The first heavy-hole miniband of a GaAs/AlGaAs superlattice with five layers in 9.2 nm

At zero in-plane momentum, a heavy hole's envelope u(z) has H = −(d/dz) p (d/dz) + V, with p = (38.1/m) meV nm² for a relative mass m. These model layers repeat without end:

layer | material | d (nm) | V (meV) | m
1 | Al0.4Ga0.6As | 0.5 | 200 | 0.39
2 | GaAs | 3.5 | 0 | 0.35
3 | Al0.4Ga0.6As | 1.2 | 200 | 0.39
4 | GaAs | 2.5 | 0 | 0.35
5 | Al0.1Ga0.9As | 1.5 | 50 | 0.36

Enclose miniband 1 for all Bloch vectors, in meV.

All bounds are rounded outwards (lower ones down, upper ones up). Widths, gaps and percentages come from the printed bounds.

A free (Neumann) cut lets u jump, so it can only lower the levels. A hard (Dirichlet) one forces u = 0, and can only raise them. Neither leaves any dependence on the Bloch vector. Cutting all five interfaces leaves boxes with levels V + p(jπ/d)², from j = 0 if free and j = 1 if hard. Here p ≈ 97.7, 108.9, 97.7, 108.9, 105.8 and pπ²/d² ≈ 3857, 87.7, 670, 172, 464. Rounded outwards, the free levels start 0, 0 and the hard ones 88, 172.

Cutting through the middles of layers 1 and 3 leaves two wells.

between layers | lowest free levels ≥ | lowest hard levels ≤
1 and 3 | 25.5, 120.1 | 57.9
3 and 1 | 36.8 | 56.6, 207.5

Sorted, these put miniband 1 in [25.5, 56.6] and miniband 2 above 36.8, which doesn't separate them.

Each level is certified by a count. A layer's solution with end values u and w gives ⟨H − E⟩ = a(u² + w²) − 2buw, where q = √(|E − V|/p), a = pq cot qd and b = pq/sin qd (hyperbolic if E < V). Adding these forms gives an exact Schur complement, a cyclic matrix in which neighbouring interfaces couple by −b (the last by +b if u is antiperiodic). So the levels below E number Σ ⌊qd/π⌋, over layers with E > V, plus that matrix's negative pivots (Wittrick–Williams).

By Floquet theory the bottom of miniband 1 is the first periodic level. At E = 31.5, with p and q unrounded in the later columns:

layer | E − V | q | qd | a | b
1 | −168.5 | 1.3133 | 0.657 | 222.69 | 182.02
2 | 31.5 | 0.5379 | 1.883 | −18.88 | 61.53
3 | −168.5 | 1.3133 | 1.576 | 139.77 | 55.44
4 | 31.5 | 0.5379 | 1.345 | 13.46 | 60.09
5 | −18.5 | 0.4181 | 0.627 | 79.57 | 66.13

From the interface before layer 1, the diagonal is 302.26, 203.81, 120.89, 153.23, 93.03 and the corner entry −66.13. These rounded entries have pivots 302, 94.2, 80.7, 115, 0.56, of the same signs as the exact ones, so the count is 0 + 0 = 0 and the bottom is above 31.5.

The top of miniband 1 is the first antiperiodic level. At E = 37.8:

layer | E − V | q | qd | a | b
1 | −162.2 | 1.2885 | 0.644 | 221.70 | 182.50
2 | 37.8 | 0.5893 | 2.062 | −34.35 | 72.77
3 | −162.2 | 1.2885 | 1.546 | 137.85 | 56.19
4 | 37.8 | 0.5893 | 1.473 | 6.28 | 64.45
5 | −12.2 | 0.3395 | 0.509 | 76.55 | 67.60

From the interface before layer 1, the diagonal is 298.25, 187.35, 103.50, 144.13, 82.83 and the corner entry 67.60. These rounded entries have pivots 298, 75.7, 33.5, 50.0, −2.4, of the same signs as the exact ones, so the count is 0 + 1 = 1 and the top is below 37.8.

Bisecting on the same count gives the levels for each choice of cut:

cut at | bottom ≥ | top ≤ | excess over the last row's width | time
every interface | 0 | 88 | 1329% | –
every barrier | 25.5 | 56.6 | 405% | 0.2 s
middle of layer 1 only | 27.6 | 44.5 | 174% | 85 ms on average
middle of layer 2 only | 30.9 | 44.4 | 119% | –
middle of layer 3 only | 31.34 | 38.53 | 17% | –
middle of layer 4 only | 29.21 | 38.11 | 44% | –
middle of layer 5 only | 29.6 | 40.1 | 70% | –
no cut | 31.55 | 37.71 | – | 57 ms

The free cut in layer 1 loses about 4.0 at the bottom. Adding γu² just after it and subtracting γu² just before it changes nothing in the uncut crystal, but makes the bound 30.35 at γ = 18, 31.55 at γ = 37 and 21.99 at γ = 73 meV nm. These γ are chosen from the uncut crystal's edge state, as about half, once and twice its p(du/dz)/u ≈ 36.6 there.

With no cut, the bottom is also at most 31.56 and the top at least 37.70, so the width lies in [6.14, 6.16]. Miniband 2 starts in [45.24, 45.25], so the gap above lies in [7.53, 7.55].